Order of two Bloch levels at Γ in a tetragonal lattice with space group P4₂bc

A particle in the infinite continuum has H = −∇² + V, with

V = 1.5 C₁ + C₂ + 1.5 C₃
C₁ = cos 2x cos z − cos 2y cos z
C₂ = sin 2z
C₃ = sin 2x sin y sin z + sin x sin 2y sin z

The coordinates are the phases bᵢ·r of the cell's reciprocal basis, so ∇² = ∂x² + ∂y² + 1.5∂z², with energies in units of ħ²b₁²/2m. Reciprocal vectors G = (h, j, l) have integer entries, and |G|² = h² + j² + 1.5l².

At Bloch vector k = (0, 0, 0), sector A is even under (x, y, z) → (x + π, −y + π, z), and odd under (−x + π, y + π, z). Sector B is even under (−y, x, z + π), and odd under (−x + π, y + π, z). Bound their lowest levels, E_A and E_B, and Δ = E_B − E_A.

Bounds are rounded outwards (lower ones down, upper ones up). Percentages, and bounds on Δ for this V, come from the printed numbers.

Term by term V ≥ −(1.5×2 + 1×1 + 1.5×2) = −7, and subdividing the cell proves V ≥ v = −3.7.

Sector A has symmetrized waves of kinetic energy 1, 2, 2.5, …, of which 20 are needed.

function | kinetic energy t | mean square
f₁ = sin y | 1 | 1/2
f₂ = sin y sin z | 2.5 | 1/4
f₃ = sin y cos z | 2.5 | 1/4
f₄ = sin x cos y sin z | 3.5 | 1/8
f₅ = cos 2x sin y | 5 | 1/4
f₆ = sin 2x sin z | 5.5 | 1/4
f₇ = cos 2x sin y cos z | 6.5 | 1/8
f₈ = sin y sin 2z | 7 | 1/4
f₉ = sin y cos 2z | 7 | 1/4
f₁₀ = sin x cos y sin 2z | 8 | 1/8
f₁₁ = sin 3y | 9 | 1/2
f₁₂ = sin 2x cos 2y sin z | 9.5 | 1/8
f₁₃ = sin 2x sin 2z | 10 | 1/4
f₁₄ = sin 3y cos z | 10.5 | 1/4
f₁₅ = cos 2x sin y cos 2z | 11 | 1/8
f₁₆ = sin x cos 3y sin z | 11.5 | 1/8
f₁₇ = sin 2x cos 2y sin 2z | 14 | 1/8
f₁₈ = sin y sin 3z | 14.5 | 1/4
f₁₉ = sin 3y cos 2z | 15 | 1/4
f₂₀ = sin x cos 3y sin 2z | 16 | 1/8

C₁f₁ = (1/2) f₃ + f₇ − (1/2) f₁₄
C₂f₁ = f₈
C₃f₁ = (1/2) f₄ + (1/2) f₆ − (1/2) f₁₂ − (1/2) f₁₆
Vf₁ = 0.75 f₃ + 0.75 f₄ + 0.75 f₆ + 1.5 f₇ + f₈ − 0.75 f₁₂ − 0.75 f₁₄ − 0.75 f₁₆
C₁f₃ = (1/4) f₁ + (1/2) f₅ + (1/4) f₉ − (1/4) f₁₁ + (1/2) f₁₅ − (1/4) f₁₉
C₂f₃ = (1/2) f₂ + (1/2) f₁₈
C₃f₃ = (1/4) f₁₀ + (1/4) f₁₃ − (1/4) f₁₇ − (1/4) f₂₀
Vf₃ = 0.375 f₁ + 0.5 f₂ + 0.75 f₅ + 0.375 f₉ + 0.375 f₁₀ − 0.375 f₁₁ + 0.375 f₁₃ + 0.75 f₁₅ − 0.375 f₁₇ + 0.5 f₁₈ − 0.375 f₁₉ − 0.375 f₂₀

So f₁ has energy θ = 1, and squared couplings (after normalization) w₃ = 0.75²/2 = 0.28125, w₄ = 0.75²/4 = 0.140625, w₆ = 0.75²/2 = 0.28125, w₇ = 1.5²/4 = 0.5625, w₈ = 1²/2 = 0.5, w₁₂ = 0.75²/4 = 0.140625, w₁₄ = 0.75²/2 = 0.28125 and w₁₆ = 0.75²/4 = 0.140625. Orthogonal to f₁ and f₃, H ≥ t + v ≥ 2 − 3.7 = −1.7. So E = −1.71 is a lower bound if the Schur complement of H − E on f₁ and f₃ is nonnegative. Each other function lowers that by at most the product of its couplings over t + v − E, which leaves 1/2 × [[a, b], [b, c]], with
a = 2.71 − 0.140625/1.51 − 0.28125/3.51 − 0.5625/4.51 − 0.5/5.01 − 0.140625/7.51 − 0.28125/8.51 − 0.140625/9.51 ≥ 2.245
c = 2.105 − 0.125/0.51 − 0.28125/3.01 − 0.0703125/5.01 − (9/256)/6.01 − 0.140625/7.01 − 0.0703125/8.01 − 0.140625/9.01 − (9/256)/12.01 − 0.125/12.51 − 0.0703125/13.01 − (9/256)/14.01 ≥ 1.681
b = 0.375
As a > 0 and ac ≥ b², E_A ≥ −1.71. From above, f₁ + u f₃ has energy (1 + 0.75 u + 1.25 u²)/(1 + 0.5 u²), and u = −0.45 gives E_A ≤ 0.84.

Sector B starts at t = 1, 2.5, 2.5, …, of which 16 are needed.

function | t | mean square
g₁ = cos x + cos y | 1 | 1
g₂ = cos x cos z − cos y cos z | 2.5 | 1/2
g₃ = cos x sin z − cos y sin z | 2.5 | 1/2
g₄ = sin x sin y sin z | 3.5 | 1/8
g₅ = cos 2x cos y + cos x cos 2y | 5 | 1/2
g₆ = cos 2x cos y cos z − cos x cos 2y cos z | 6.5 | 1/4
g₇ = cos x cos 2z + cos y cos 2z | 7 | 1/2
g₈ = cos x sin 2z + cos y sin 2z | 7 | 1/2
g₉ = cos 3x + cos 3y | 9 | 1
g₁₀ = sin 2x sin 2y sin z | 9.5 | 1/8
g₁₁ = cos 3x cos z − cos 3y cos z | 10.5 | 1/2
g₁₂ = cos 2x cos y cos 2z + cos x cos 2y cos 2z | 11 | 1/4
g₁₃ = sin 3x sin y sin z + sin x sin 3y sin z | 11.5 | 1/4
g₁₄ = cos x sin 3z − cos y sin 3z | 14.5 | 1/2
g₁₅ = cos 3x cos 2z + cos 3y cos 2z | 15 | 1/2
g₁₆ = sin 3x sin y sin 2z − sin x sin 3y sin 2z | 16 | 1/4

C₁g₁ = (1/2) g₂ + g₆ + (1/2) g₁₁
C₂g₁ = g₈
C₃g₁ = g₄ + g₁₀ + (1/2) g₁₃
Vg₁ = 0.75 g₂ + 1.5 g₄ + 1.5 g₆ + g₈ + 1.5 g₁₀ + 0.75 g₁₁ + 0.75 g₁₃
C₁g₂ = (1/4) g₁ − (1/2) g₅ + (1/4) g₇ + (1/4) g₉ − (1/2) g₁₂ + (1/4) g₁₅
C₂g₂ = (1/2) g₃ + (1/2) g₁₄
C₃g₂ = (1/4) g₁₆
Vg₂ = 0.375 g₁ + 0.5 g₃ − 0.75 g₅ + 0.375 g₇ + 0.375 g₉ − 0.75 g₁₂ + 0.5 g₁₄ + 0.375 g₁₅ + 0.375 g₁₆

Here θ = 1, and w₂ = 0.75²/2 = 0.28125, w₄ = 1.5²/8 = 0.28125, w₆ = 1.5²/4 = 0.5625, w₈ = 1²/2 = 0.5, w₁₀ = 1.5²/8 = 0.28125, w₁₁ = 0.75²/2 = 0.28125 and w₁₃ = 0.75²/4 = 0.140625. Keeping g₁ and g₂, with E = −1.28 below 2.5 − 3.7:
a = 2.28 − 0.28125/1.08 − 0.5625/4.08 − 0.5/4.58 − 0.28125/7.08 − 0.28125/8.08 − 0.140625/9.08 ≥ 1.682
c = 1.89 − 0.125/0.08 − 0.28125/2.58 − 0.0703125/4.58 − 0.140625/6.58 − 0.140625/8.58 − 0.125/12.08 − 0.0703125/12.58 − (9/256)/13.58 ≥ 0.146
b = 0.375
As a > 0 and ac ≥ b², E_B ≥ −1.28. From above, g₁ + u g₂ has energy (1 + 0.75 u + 1.25 u²)/(1 + 0.5 u²), and u = −0.45 gives E_B ≤ 0.84.

So far −2.12 ≤ Δ ≤ 2.55, which leaves the order open. Now let P project on a sector's n functions of least kinetic energy, listed above or not. Ritz's upper bound ignores the rest. Schur's lower bound keeps the couplings to them, but lowers V to −3.7 among them. Aronszajn's lowers W = V + 3.7 ≥ 0 to WP(PWP)⁻¹PW, and also bounds the second level, which Temple's inequality needs.

sector | n | Ritz (upper) | Schur | Aronszajn | Temple | (upper − best lower)/splitting | time
A | 1 | 1.00 | −1.71 | −1.71 | no bound | 2.3×10⁴% | 4 ms
A | 4 | 0.82 | −0.68 | −0.39 | no bound | 1.0×10⁴% | 4 ms
A | 9 | 0.76 | 0.14 | 0.23 | −8.11 | 4520% | 5 ms
A | 20 | 0.536 | 0.429 | 0.435 | −0.865 | 861% | 6 ms
A | 47 | 0.4697 | 0.4617 | 0.4620 | 0.2931 | 66% | 13 ms
A | 104 | 0.46362 | 0.46332 | 0.46333 | 0.45202 | 2.5% | 36 ms
A | 230 | 0.4633635 | 0.4633604 | 0.4633605 | 0.4631689 | 0.026% | 0.1 s
B | 1 | 1.00 | −1.36 | −1.26 | no bound | 1.9×10⁴% | 4 ms
B | 3 | 0.82 | −0.50 | −0.39 | no bound | 1.0×10⁴% | 4 ms
B | 8 | 0.61 | 0.31 | 0.35 | −0.45 | 2217% | 5 ms
B | 18 | 0.477 | 0.442 | 0.444 | 0.245 | 281% | 6 ms
B | 40 | 0.4529 | 0.4514 | 0.4514 | 0.4327 | 13% | 9 ms
B | 90 | 0.451655 | 0.451633 | 0.451634 | 0.451153 | 0.18% | 23 ms
B | 199 | 0.45163555 | 0.45163550 | 0.45163549 | 0.45163385 | 0.00043% | 84 ms

Hence −0.01172800 ≤ Δ ≤ −0.01172495, and B is lower. The table's percentages take the splitting as 0.011726475. Among all the levels at this k (uncertified), E_A is shared by bands 3 and 4 and E_B is band 2.

First-order perturbation theory gives Δ = 0, missing the splitting. Second order gives 1 − 0.28125/1.5 − 0.140625/2.5 − 0.28125/4.5 − 0.5625/5.5 − 0.5/6 − 0.140625/8.5 − 0.28125/9.5 − 0.140625/10.5 ≈ 0.4486 for A, which is provably too low, by about 126% of |Δ|. For B it gives 1 − 0.28125/1.5 − 0.28125/2.5 − 0.5625/5.5 − 0.5/6 − 0.28125/8.5 − 0.28125/9.5 − 0.140625/10.5 ≈ 0.4383, which is provably too low, by about 114% of |Δ|.

With λV in place of V, the two unrounded second-order sums predict Δ ≈ −0.01029 λ².

λ | predicted | certified Δ
−1 | −0.0103 | [−0.0118, −0.0117]
0.25 | −0.000643 | [−0.000666, −0.000665]
0.5 | −0.00257 | [−0.00285, −0.00284]
1 | −0.0103 | [−0.0118, −0.0117]
2 | −0.0412 | [−0.0265, −0.0263]
4 | −0.165 | [−0.0202, −0.0181]